Weighted clusters for a compass–Γ-type model on a 1/4-depleted simple cubic lattice, K = (1, 1), Γ = −0.3

Spins 1/2 with Pauli matrices σ = (X, Y, Z) sit on an infinite simple cubic lattice with 1/4 of its sites removed. Its 3D cell has three sites (A1, A2, B), and A2(−1,0,0) is A2 shifted by (−1,0,0) cells. Each cell's six bonds form two symmetry classes:
class 1, K₁ = 1: x-bonds A1–A2, A1–A2(−1,0,0), A1–A2(0,−1,0), A1–A2(−1,−1,0) (making sheets)
class 2, K₂ = 1: y-bond A1–B(0,0,1); z-bond A2–B (making three-site paths)
H = Σ K σᵞᵢσᵞⱼ + Γ Σ (σᵅᵢσᵝⱼ + σᵝᵢσᵅⱼ) counts each bond once, with Γ = −0.3. Here γ is the bond's own axis, and α and β are the other two. Bound the ground-state energy per site, e.

Bounds are rounded outwards (lower ones down, upper ones up). Unless stated otherwise, gaps and percentages come from the printed numbers.

Let k₁, k₂ be the means of ⟨σᵞσᵞ⟩ over each class and g₁, g₂ those of ⟨σᵅσᵝ + σᵝσᵅ⟩ over each class. Then e = (4/3)k₁ + (2/3)k₂ − 0.4 g₁ − 0.2 g₂. A symmetry that permutes the bonds' axes permutes X, Y and Z with them, by a rotation that includes time reversal if the permutation is odd. One bond is diagonal in Bell states, with levels −1, −1, 1.6, 0.4. Term by term, e ≥ −2 × 1 = −2.0000.

Any state bounds e from above. These repeat a unit along the given cell vectors, perhaps with commuting or disjoint gates on top, so that interval arithmetic can evaluate them on the infinite lattice.
optimized unit | repeated by | e ≤
nine unentangled spins | (1,1,3) (1,0,0) (0,1,0) | −1.5233
nine spins with 18 commuting gates exp(−iθSᶻSᶻ), one a bond, in local axes | (1,1,3) (1,0,0) (0,1,0) | −1.5386
one 15-site cluster | (1,2,0) (1,0,1) (1,−1,−1) | −1.5153
one 15-site cluster joined by three 4-site and one 3-site gate | (1,2,0) (1,0,1) (1,−1,−1) | −1.5205

For Anderson's cluster bound, spread one cell's total couplings, 4 for k₁, 2 for k₂, −1.2 for g₁ and −0.6 for g₂, over the matching terms in a cluster, to make an operator W. Averaged over its symmetry copies, ⟨W⟩ = 3e in the ground state, so e ≥ λ/3 for its lowest eigenvalue λ. The weights can be tuned, and other terms added with weights that cancel over equivalent places, since neither changes that average. These are five of 32 clusters tried with tuned weights, each the best trade-off of bound and simplicity in its size range, except IV, picked as a weaker contrast:
I, a class-1 square with one of its twelve neighbours: A1, A2, A1(1,0,0), A2(0,−1,0), B(0,−1,0)
II, a class-1 square with three of its twelve neighbours: A1, A2, A1(1,0,0), A2(0,−1,0), B(0,−1,0), B(0,0,1), B(1,0,1)
III, a class-1 bond with four of its eight neighbours and two further sites: A1, A2, B, B(0,0,1), A1(1,1,0), A2(−1,−1,0), A1(0,0,−1), A2(0,0,1)
IV, an octagon: A1, A2, B, A1(0,0,−1), A2(−1,−1,−1), A1(−1,−1,−1), B(−1,−1,0), A2(−1,−1,0)
V, a class-1 bond with four of its eight neighbours and four further sites: A1, A2, B, B(0,0,1), A1(1,1,0), A2(−1,−1,0), B(−1,−1,0), B(1,1,1), A1(0,0,−1), A2(0,0,1)

The table has certified lower bounds on e, with the number of free weights in brackets. The gap is from a row's best bound to the best trial state's energy, relative to that energy's magnitude, 1.5386.
cluster | sites | bonds by class | equal weights | tuned weights | added pair terms | added four-site terms | gap | seconds
I | 5 | 4+1 | −1.6858 | −1.6177 (2) | −1.5877 (22) | −1.5860 (55) | 3.1% | 0.2
II | 7 | 4+3 | −1.5917 | −1.5801 (4) | −1.5564 (64) | not run | 1.2% | 0.9
III | 8 | 3+4 | −1.7802 | −1.5690 (4) | −1.5575 (47) | not run | 1.2% | 2
IV | 8 | 4+4 | −1.5936 | none free | −1.5936 (3) | not run | 3.6% | <0.1
V | 10 | 3+6 | −1.7096 | −1.5612 (6) | not run | not run | 1.5% | 5
On II, tuned weights close 22% of the gap from −1.5917 and added pair terms 45%. The 7 sites of II beat the 8 of IV by 0.0372.

Number the sites of III from 1 to 8. Each row's terms share its weight evenly.
for | terms | equal weight | mean in a ground state of that W | tuned weight
k₁ | 1–2 | 4/3 | −0.986 | 2.98
k₁ | 1–6, 2–5 | 8/3 | −0.993 | 1.02
k₂ | 1–4, 2–3 | 1 | −0.116 | 1.9
k₂ | 3–7, 4–8 | 1 | −0.993 | 0.1
g₁ | 1–2 | −0.4 | 0.003 | −0.66
g₁ | 1–6, 2–5 | −0.8 | 0.003 | −0.54
g₂ | 1–4, 2–3 | −0.3 | 0.884 | −0.42
g₂ | 3–7, 4–8 | −0.3 | 0.001 | −0.18
Equal weights let k₂ be −0.993 on 3–7 but −0.116 on the equivalent 1–4. Tuning gives these two terms the weights 0.050 and 0.95, and both means become −0.306 in a mixture of the tuned W's lowest states. With these rounded weights, interval Cholesky factorization proves W ≥ −4.7073, so e ≥ −1.5691. The table's −1.5690 comes from a separate certificate, with the weights tuned to seven decimals.

That optimum still tells apart operators that the lattice makes equivalent. Added terms equalize the sets (a), (b) and (c) in turn, each the best of up to four tried, using three of the 43 further free weights.
set | added terms | mean just before its turn | weight
(a) | X₅Z₈, X₆Y₇ | −0.473 | −0.18
(a) | Z₆X₇, Y₅X₈ | −0.168 | 0.18
(b) | Z₁Y₂ | −0.115 | −0.1
(b) | Y₂Z₅, Z₁Y₆ | −0.072 | 0.1
(c) | Y₁X₇, Z₂X₈ | −0.266 | 0.09
(c) | Y₅X₇, Z₆X₈ | −0.294 | −0.09
The eight earlier weights are now 3.06, 0.94, 1.71, 0.29, −0.91, −0.29, −0.4, −0.2. With this rounding, W ≥ −4.6741, so e ≥ −1.5581, a gain of 0.011. With unrounded weights, the three steps bring 91.6%, 4.6% and 3.8% of the gain. The table's −1.5575 comes from a separate certificate, with all 47 free weights tuned to seven decimals.

The best lower bound is the table's entry for II with added pair terms, whose certificate isn't printed. So −1.5564 ≤ e ≤ −1.5386, which is 0.0153 to 0.0331 below the unentangled state's −1.5233. Diagonalizing 12 sites with periods (2,0,0) (1,0,1) (0,2,0) gives an uncertified −1.5219, which the upper bound rules out for the infinite lattice.
uncertified mean | optimum of cluster II | best trial state | difference × coefficient in e
k₁ | −0.9063 | −0.9409 | −0.0461
k₂ | −0.3048 | −0.2240 | 0.0539
g₁ | 0.0840 | 0.0408 | 0.0173
g₂ | 0.5556 | 0.5918 | −0.0072
The last column adds up to 0.0179, which differs from cluster II's gap of 0.0178 owing to rounding.

Retuning cluster III, without added terms, at other values of Γ gives these bounds, beside its uncertified means:
Γ | e ≥ | k₁ | k₂ | g₁ | g₂
−0.9 | −1.9193 | −0.66 | −0.53 | 0.34 | 0.47
−0.7 | −1.7833 | −0.81 | −0.40 | 0.18 | 0.55
−0.5 | −1.6702 | −0.89 | −0.33 | 0.10 | 0.59
−0.1 | −1.4772 | −0.92 | −0.31 | 0.04 | 0.57
0.1 | −1.4772 | −0.92 | −0.31 | −0.04 | −0.57
0.5 | −1.6702 | −0.89 | −0.33 | −0.10 | −0.59
Used as a trial state at another Γ, the original ground state has energy e + ((4/3)g₁ + (2/3)g₂)(Γ + 0.3), which can't be below that row's bound. Since e ≤ −1.5386, Γ = −0.1 gives (4/3)g₁ + (2/3)g₂ ≥ (−1.4772 + 1.5386)/0.2 ≥ 0.307 and Γ = −0.7 gives (4/3)g₁ + (2/3)g₂ ≤ (−1.7833 + 1.5386)/(−0.4) ≤ 0.612.